Certified correlations of the spin-½ compass dimerized J₁–J₂ chain

Each cell n ∈ ℤ has spins aₙ and bₙ of length ½ (ħ = 1), and

H = Σₙ [aˣₙbˣₙ + 1.5 bᶻₙaᶻₙ₊₁ + 2 (aʸₙaʸₙ₊₁ + bʸₙbʸₙ₊₁)].

Bound the mean of O = bˣₙaˣₙ₊₁, averaged over n, in every ground state, and then other correlations.

Bounds are rounded outwards (lower ones down, upper ones up). Widths come from the printed bounds.

The spectrum of O runs from −0.25 to 0.25. A matrix-product state of bond dimension χ = 32 has energy at most U = −1.0507 per cell. A ground state of H is a trial state for H + tΣₙO, so if that operator's energy is at least L(t), then t⟨O⟩ ≥ L(t) − U.

For t = 0.5, that operator is the sum of the translates of

K = 0.4 aˣ₁bˣ₁ + 0.6 aˣ₂bˣ₂ + 1.2 bᶻ₁aᶻ₂ + 0.3 bᶻ₂aᶻ₃ + aʸ₁aʸ₂ + aʸ₂aʸ₃ + 2 bʸ₁bʸ₂ + 0.5 bˣ₂aˣ₃.

The sectors of K begin at −1.0962 for even parity under Π(−1)^(s − m) and −1.0962 for odd. So ⟨O⟩ ≥ (−1.097 + 1.0507)/0.5 ≥ −0.093.

For t = −0.5, take

K = 0.4 aˣ₁bˣ₁ + 0.6 aˣ₂bˣ₂ + 1.2 bᶻ₁aᶻ₂ + 0.3 bᶻ₂aᶻ₃ + aʸ₁aʸ₂ + aʸ₂aʸ₃ + 2 bʸ₁bʸ₂ − 0.5 bˣ₂aˣ₃.

The sectors of K begin at −1.0962 for even parity and −1.0962 for odd. So ⟨O⟩ ≤ (−1.097 + 1.0507)/(−0.5) ≤ 0.093.

Averaged over translations, any state's density matrix on the consecutive sites a₁, b₁, a₂, b₂, a₃, b₃, a₄, b₄ (written a₁…b₄) has equal marginals on its first and last six spins. Minimizing the energy over all such matrices, at round values of t picked with hindsight from the optimization below, gives:

t | L(t) | ⟨O⟩
−0.5 | −1.084 | ≤ 0.067
−0.2 | −1.0636 | ≤ 0.065
−0.1 | −1.0579 | ≤ 0.072
0.1 | −1.0579 | ≥ −0.072
0.2 | −1.0636 | ≥ −0.065
0.5 | −1.084 | ≥ −0.067

With t optimized for each side, and shown rounded, the interval closes as follows. Each row rests on separate certificates, which are not printed. Widths are fractions of the operator's spectral range.

best cluster tried of each length, by L(0) | L(0) | best t (lower, upper) | ⟨O⟩ | width | time
a₁…b₂ | −1.097 | 1.67, −1.67 | −0.164 to 0.164 | 66% | 0.03 s
a₁…a₃ | −1.0602 | 0.55, −0.55 | −0.088 to 0.088 | 35% | 0.05 s
a₁…b₃ | −1.0588 | 0.55, −0.55 | −0.088 to 0.088 | 35% | 0.08 s
a₁…a₄ | −1.0527 | 0.28, −0.28 | −0.064 to 0.064 | 26% | 0.3 s
a₁…b₄ | −1.0527 | 0.28, −0.28 | −0.064 to 0.064 | 26% | 4 s

Without any U, a₁…b₄ allows −0.25 to 0.25; with U = −0.37499 (χ = 1), −0.25 to 0.25; with U = −0.99999 (χ = 2), −0.122 to 0.122; with U = −1.05037 (χ = 4), −0.065 to 0.065.

The same method bounds other means. The last two columns, from the density matrix that gives L(0) and from the trial state, are uncertified.

operator | spectral range | proved on a₁…b₄ | width | at L(0) | trial state
aˣₙbˣₙ | 0.5 | −0.044 to −0.020 | 4.8% | −0.032 | −0.031
bᶻₙaᶻₙ₊₁ | 0.5 | −0.064 to −0.038 | 5.2% | −0.051 | −0.047
aʸₙaʸₙ₊₁ | 0.5 | −0.241 to −0.230 | 2.2% | −0.236 | −0.237
aᶻₙbᶻₙ | 0.5 | −0.045 to 0.045 | 18% | 0.000 | 0.031
aʸₙbʸₙ | 0.5 | −0.245 to 0.245 | 98% | 0.000 | 0.241
bˣₙaˣₙ₊₁ | 0.5 | −0.064 to 0.064 | 26% | 0.000 | −0.047
bʸₙaʸₙ₊₁ | 0.5 | −0.249 to 0.249 | 99.6% | 0.000 | −0.246
aˣₙaˣₙ₊₁ | 0.5 | −0.023 to 0.023 | 9.2% | 0.000 | 0.003
aᶻₙaᶻₙ₊₁ | 0.5 | −0.023 to 0.023 | 9.2% | 0.000 | −0.003

The signs of ⟨aᶻₙbᶻₙ⟩, ⟨aʸₙbʸₙ⟩, ⟨bˣₙaˣₙ₊₁⟩, ⟨bʸₙaʸₙ₊₁⟩, ⟨aˣₙaˣₙ₊₁⟩ and ⟨aᶻₙaᶻₙ₊₁⟩ stay open.